Sharing out the kinetic energy in HeH₅⁶⁺ as a piece of the triangular lattice

Nuclei 1–6, of charges 1, 1, 2, 1, 1, 1, are fixed in the xy plane at (0,0), (0,2), (1,1), (3,1), (5,1) and (7,1), with x in units of 0.25 and y in units of 0.25√3. An electron in ℝ³, at distances r₁, …, r₆ from them, has H = −½Δ − 1/r₁ − 1/r₂ − 2/r₃ − 1/r₄ − 1/r₅ − 1/r₆ in atomic units. How well do fragments of fewer than 6 nuclei bound its ground energy E from below?

Bounds are rounded outwards (lower ones down, upper ones up). Gaps, and the percentages of them closed, come from the printed bounds.

The point group C₂v makes the sites within {1,2} equivalent. The distances are
site | to 1 | to 2 | to 3 | to 4 | to 5 | to 6
1 | 0 | 0.866 | 0.5 | 0.866 | 1.32 | 1.80
3 | 0.5 | 0.5 | 0 | 0.5 | 1 | 1.5
4 | 0.866 | 0.866 | 0.5 | 0 | 0.5 | 1
5 | 1.32 | 1.32 | 1 | 0.5 | 0 | 0.5
6 | 1.80 | 1.80 | 1.5 | 1 | 0.5 | 0

If H is an average of Hamiltonians with charges on fewer sites, E is at least the average of their ground energies, since H's ground state is a trial state for each of these fragments. If each fragment's weight is shared among its images under C₂v, it's enough to match the total charges 2 on {1,2}, 2 on {3}, 1 on {4}, 1 on {5} and 1 on {6}. Single atoms do best with charge 7 each and the weights 2/7, 2/7, 1/7, 1/7 and 1/7, which gives E ≥ −24.5. For more sites, a search with linear programs picks weights, and charges in steps of 0.5. Beyond pairs it skips some sets of sites, favouring the most spread out. Pairs are certified in spheroidal coordinates, larger fragments by Birman–Schwinger.

With nearest-neighbour pairs:
−½Δ − 4/r₁ − 3/r₃ (sites 0.5 apart) ≥ −14.62, weight 1/2
−½Δ − 3/r₃ − 4/r₄ (sites 0.5 apart) ≥ −14.62, weight 1/6
−½Δ − 4/r₄ − 3/r₅ (sites 0.5 apart) ≥ −14.62, weight 1/12
−½Δ − 3/r₅ − 4/r₆ (sites 0.5 apart) ≥ −14.62, weight 1/4
The charges add up: (1/2)(4) = 2 on {1,2}; (1/2)(3) + (1/6)(3) = 2 on {3}; (1/6)(4) + (1/12)(4) = 1 on {4}; (1/12)(3) + (1/4)(3) = 1 on {5}; (1/4)(4) = 1 on {6}. So E ≥ −(1/2)(14.62) − (1/6)(14.62) − (1/12)(14.62) − (1/4)(14.62) ≥ −14.62.

With all pairs:
−½Δ − 3.5/r₁ − 3.5/r₂ (sites 0.866 apart) ≥ −11.11, weight 1/7
−½Δ − 3.5/r₁ − 3.5/r₄ (sites 0.866 apart) ≥ −11.11, weight 2/7
−½Δ − 3.5/r₃ − 3.5/r₅ (sites 1 apart) ≥ −10.38, weight 2/7
−½Δ − 3.5/r₃ − 3.5/r₆ (sites 1.5 apart) ≥ −8.72, weight 2/7
The charges add up: (1/7)(7) + (2/7)(3.5) = 2 on {1,2}; (2/7)(3.5) + (2/7)(3.5) = 2 on {3}; (2/7)(3.5) = 1 on {4}; (2/7)(3.5) = 1 on {5}; (2/7)(3.5) = 1 on {6}. So E ≥ −(1/7)(11.11) − (2/7)(11.11) − (2/7)(10.38) − (2/7)(8.72) ≥ −10.22.

With triples:
−½Δ − 2.5/r₁ − 2.5/r₂ − 3/r₄ (sites 0.866, 0.866, 0.866 apart) ≥ −11.26, weight 9/35
−½Δ − 3/r₁ − 3/r₂ − 3/r₄ ≥ −13.10, weight 2/35
−½Δ − 1/r₁ − 2.5/r₃ − 2.5/r₆ (sites 0.5, 1.80, 1.5 apart) ≥ −6.61, weight 2/7
−½Δ − 1.5/r₁ − 2.5/r₃ − 3/r₆ ≥ −7.95, weight 2/35
−½Δ − 2.5/r₃ − 1/r₄ − 2/r₆ (sites 0.5, 1.5, 1 apart) ≥ −6.44, weight 2/35
−½Δ − 3.5/r₃ − 3.5/r₅ (sites 1 apart) ≥ −10.38, weight 2/7
The charges add up: (9/35)(5) + (2/35)(6) + (2/7)(1) + (2/35)(1.5) = 2 on {1,2}; (2/7)(2.5) + (2/35)(2.5) + (2/35)(2.5) + (2/7)(3.5) = 2 on {3}; (9/35)(3) + (2/35)(3) + (2/35)(1) = 1 on {4}; (2/7)(3.5) = 1 on {5}; (2/7)(2.5) + (2/35)(3) + (2/35)(2) = 1 on {6}. So E ≥ −(9/35)(11.26) − (2/35)(13.10) − (2/7)(6.61) − (2/35)(7.95) − (2/35)(6.44) − (2/7)(10.38) ≥ −9.33.

With quadruples:
−½Δ − 3/r₁ − 3/r₂ − 2.5/r₄ − 1.5/r₅ (sites 0.866, 0.866, 1.32, 0.866, 1.32, 0.5 apart) ≥ −13.74, weight 2/27
−½Δ − 3/r₁ − 3/r₂ − 2.5/r₄ − 2/r₅ ≥ −14.35, weight 1/27
−½Δ − 1.5/r₁ − 2/r₃ − 1.5/r₄ − 1.5/r₆ (sites 0.5, 0.866, 1.80, 0.5, 1.5, 1 apart) ≥ −8.29, weight 1/3
−½Δ − 1.5/r₁ − 2/r₃ − 1.5/r₄ − 2/r₆ ≥ −8.66, weight 1/9
−½Δ − 1.5/r₁ − 2.5/r₃ − 1.5/r₄ − 2/r₆ ≥ −10.03, weight 1/27
−½Δ − 1.5/r₁ − 2.5/r₃ − 2/r₅ − 0.5/r₆ (sites 0.5, 1.32, 1.80, 1, 1.5, 0.5 apart) ≥ −8.28, weight 11/27
The charges add up: (2/27)(6) + (1/27)(6) + (1/3)(1.5) + (1/9)(1.5) + (1/27)(1.5) + (11/27)(1.5) = 2 on {1,2}; (1/3)(2) + (1/9)(2) + (1/27)(2.5) + (11/27)(2.5) = 2 on {3}; (2/27)(2.5) + (1/27)(2.5) + (1/3)(1.5) + (1/9)(1.5) + (1/27)(1.5) = 1 on {4}; (2/27)(1.5) + (1/27)(2) + (11/27)(2) = 1 on {5}; (1/3)(1.5) + (1/9)(2) + (1/27)(2) + (11/27)(0.5) = 1 on {6}. So E ≥ −(2/27)(13.74) − (1/27)(14.35) − (1/3)(8.29) − (1/9)(8.66) − (1/27)(10.03) − (11/27)(8.28) ≥ −9.02.

All 6 nuclei together, with 12 Sturmian shells each, give −8.737 ≤ E ≤ −8.725 in 1.6 s. Gaps are measured from −8.725.
fragments | site sets tried | lower | gap/(−E) | previous gap closed | added time
atoms | 5 | −24.5 | 181% | – | –
nearest-neighbour pairs | 4 | −14.62 | 68% | 63% | 0.3 s
all pairs | 11 | −10.22 | 17% | 75% | 0.3 s
triples | 8 | −9.33 | 6.9% | 60% | 8.4 s
quadruples | 6 | −9.02 | 3.4% | 51% | 20 s

By weight, the chosen pairs are 1.09 apart, against 0.989 over all 15 pairs. Searching again without one pair and its equivalents takes −10.22 to −10.83 for {3,6}, −10.75 for {1,4}, −10.68 for {3,5} and −10.46 for {1,2}. The pair bound lets each fragment choose its own state, with these uncertified moments:
state | ⟨−½Δ⟩ | ⟨1/r⟩ at 1,2 | ⟨1/r⟩ at 3 | ⟨1/r⟩ at 4 | ⟨1/r⟩ at 5 | ⟨1/r⟩ at 6
{1,2}, charges 3.5, 3.5 | 5.79 | 2.41 | – | – | – | –
{1,4}, charges 3.5, 3.5 | 5.79 | 2.41 | – | 2.41 | – | –
{3,5}, charges 3.5, 3.5 | 5.50 | – | 2.27 | – | 2.27 | –
{3,6}, charges 3.5, 3.5 | 5.45 | – | 2.02 | – | – | 2.02
all 6 | 3.7 | 1.66 | 2.60 | 1.99 | 1.18 | 0.749
On average they pay 5.61 of kinetic energy for 15.8 of attraction, where the real state pays 3.7 for 12.4.